A particle in a polyiamond of 33 triangles

▲A ·· ▲B ▼C ▲D ▼E ▲F ··
▼G ▲H ▼I ▲J ▼K ▲L ▼M ▲N
▲O ▼P ▲Q ▼R ▲S ▼T ▲U ▼V
▼W ▲X ▼Y ▲Z ▼a ▲b ▼c ··
▲d ▼e ▲f ▼g ·· ·· ·· ··

These equilateral triangles of side 1 are joined along their common edges. Bound the lowest eigenvalue λ₁ of the continuum −∇² with hard walls. Which corners limit the accuracy?

Bounds are rounded outwards (lower ones down, upper ones up), and the tabulated levels μ are rounded down. Gaps come from the printed bounds.

The area is 33√3/4, so Faber–Krahn gives λ₁ ≥ 1.271. Along the three lattice directions, chord lengths ℓ are at most (5, 4, 4) in J, K, L, Q, R, S, T, Y, Z and a; (4, 4, 4) in H, I and P; (5, 4, 3) in D, M and X. Each chord costs at least π²/ℓ², |∇ψ|² is 2/3 of the three squared derivatives' sum, and no triangle, listed or not, has a smaller Σ1/ℓ² than the first, so λ₁ ≥ (2π²/3)(1/25 + 1/16 + 1/16) ≥ 1.085.

Crouzeix–Raviart functions are linear on each triangle and match only at edge midpoints. Their lowest level μ obeys μu = 16u − 4s, where s sums u over the other edges of an edge's two triangles. By Collatz–Wielandt, the largest s/u for any positive u on the 41 inner edges bounds μ from below:

edge | u | s | s/u ≤
AG | 9 | 33 | 3.667
BC | 20 | 42 + 29 = 71 | 3.550
BI | 42 | 20 + 56 + 75 = 151 | 3.596
CD | 29 | 20 + 28 + 58 = 106 | 3.656
DE | 28 | 29 + 58 + 15 = 102 | 3.643
DK | 58 | 29 + 28 + 82 + 73 = 212 | 3.656
EF | 15 | 28 + 26 = 54 | 3.600
FM | 26 | 15 + 54 + 26 = 95 | 3.654
GH | 33 | 9 + 56 + 55 = 120 | 3.637
HI | 56 | 42 + 33 + 55 + 75 = 205 | 3.661
HP | 55 | 33 + 56 + 40 + 72 = 201 | 3.655
IJ | 75 | 42 + 56 + 82 + 94 = 274 | 3.654
JK | 82 | 58 + 75 + 94 + 73 = 300 | 3.659
JR | 94 | 75 + 82 + 92 + 94 = 343 | 3.649
KL | 73 | 58 + 82 + 54 + 73 = 267 | 3.658
LM | 54 | 26 + 73 + 73 + 26 = 198 | 3.667
LT | 73 | 73 + 54 + 82 + 58 = 267 | 3.658
MN | 26 | 26 + 54 + 15 = 95 | 3.654
NV | 15 | 26 + 28 = 54 | 3.600
OP | 40 | 55 + 19 + 72 = 146 | 3.650
OW | 19 | 40 + 29 = 69 | 3.632
PQ | 72 | 55 + 40 + 92 + 77 = 264 | 3.667
QR | 92 | 94 + 72 + 77 + 94 = 337 | 3.664
QY | 77 | 72 + 92 + 55 + 63 = 282 | 3.663
RS | 94 | 94 + 92 + 82 + 76 = 344 | 3.660
ST | 82 | 73 + 94 + 76 + 58 = 301 | 3.671
Sa | 76 | 94 + 82 + 60 + 43 = 279 | 3.672
TU | 58 | 73 + 82 + 28 + 29 = 212 | 3.656
UV | 28 | 15 + 58 + 29 = 102 | 3.643
Uc | 29 | 58 + 28 + 20 = 106 | 3.656
WX | 29 | 19 + 55 + 32 = 106 | 3.656
XY | 55 | 77 + 29 + 32 + 63 = 201 | 3.655
Xe | 32 | 29 + 55 + 14 + 17 = 115 | 3.594
YZ | 63 | 77 + 55 + 60 + 38 = 230 | 3.651
Za | 60 | 76 + 63 + 38 + 43 = 220 | 3.667
Zg | 38 | 63 + 60 + 15 = 138 | 3.632
ab | 43 | 76 + 60 + 20 = 156 | 3.628
bc | 20 | 29 + 43 = 72 | 3.600
de | 14 | 32 + 17 = 49 | 3.500
ef | 17 | 32 + 14 + 15 = 61 | 3.589
fg | 15 | 38 + 17 = 55 | 3.667

So μ ≥ 16 − 4×279/76 = 25/19, from Sa. Liu's bound 1/λ₁ ≤ 1/μ + (0.1893h)² allows for what such functions miss on triangles of side h. With h = 1 it gives λ₁ ≥ 1.256. From above, take a continuous piecewise linear ψ with these values on the lattice with h = 1/2, where dots lie on the wall:

     ·       ·   ·   ·   ·   ·
   ·   ·   ·   5   7   6   4   ·
 ·   1   ·   7  12  13  11   6   ·
   ·   3   9  15  18  16  12   6   ·
     ·   9  16  20  20  17  11   4   ·
   ·   7  14  19  20  18  13   6   ·
 ·   4  10  15  17  16  12   7   ·
   ·   5  10  12  11   8   5   ·
     ·   5   7   6   ·   ·   ·
   ·   2   3   3   ·
 ·   ·   ·   ·   ·

With Σψ² = 6509 and Σψψ′ = 17701 over neighbouring pairs, λ₁ ≤ 32(19527 − 17701)/(19527 + 17701) ≤ 1.570. On finer meshes, the same two methods give:

h | edges | μ | lower | upper | gap/upper | time
1/2 | 181 | 1.450 | 1.431 | 1.562 | 8.4% | 20 ms
1/4 | 758 | 1.477 | 1.472 | 1.516 | 2.9% | 20 ms
1/8 | 3100 | 1.4876 | 1.486 | 1.501 | 1.0% | 50 ms
1/16 | 12536 | 1.49123 | 1.4909 | 1.4960 | 0.34% | 0.8 s (also bounding λ₂ to λ₅)

The finest mesh also proves λ₂ ≥ ρ = 3.19. For a normalized trial state u of energy Λ < ρ and a field σ with div σ = −Λu, let η² = ∫|σ − ∇u|². Lehmann–Goerisch gives 1/λ₁ ≤ 1/Λ + ρη²/(Λ²(ρ − Λ)).

degree | triangles | η² | lower | upper Λ | gap/upper | time
2 | 132 | 0.0086 | 1.483 | 1.500 | 1.1% | 20 ms
4 | 132 | 0.0019 | 1.4911 | 1.4947 | 0.24% | 20 ms
2 | 228, graded | 0.00136 | 1.4921 | 1.4947 | 0.17% | 20 ms
4 | 324, graded | 9.3×10⁻⁶ | 1.493420 | 1.4934383 | 0.0012% | 40 ms

At a corner of angle θ, ψ grows as r to the power 180°/θ. With degree 4 and no grading, the small triangles that touch singular corners hold these shares of η²:

corner shared by | angle | exponent | share
ABGHI | 300° | 3/5 | 60.6%
Zabg | 240° | 3/4 | 20.3%
GHOP | 240° | 3/4 | 13.6%
WXde | 240° | 3/4 | 4.8%
bc | 120° | 3/2 | 0.1%
BC | 120° | 3/2 | 0.1%
the other five together | – | – | 0.3%

The rest of the mesh holds 0.2%.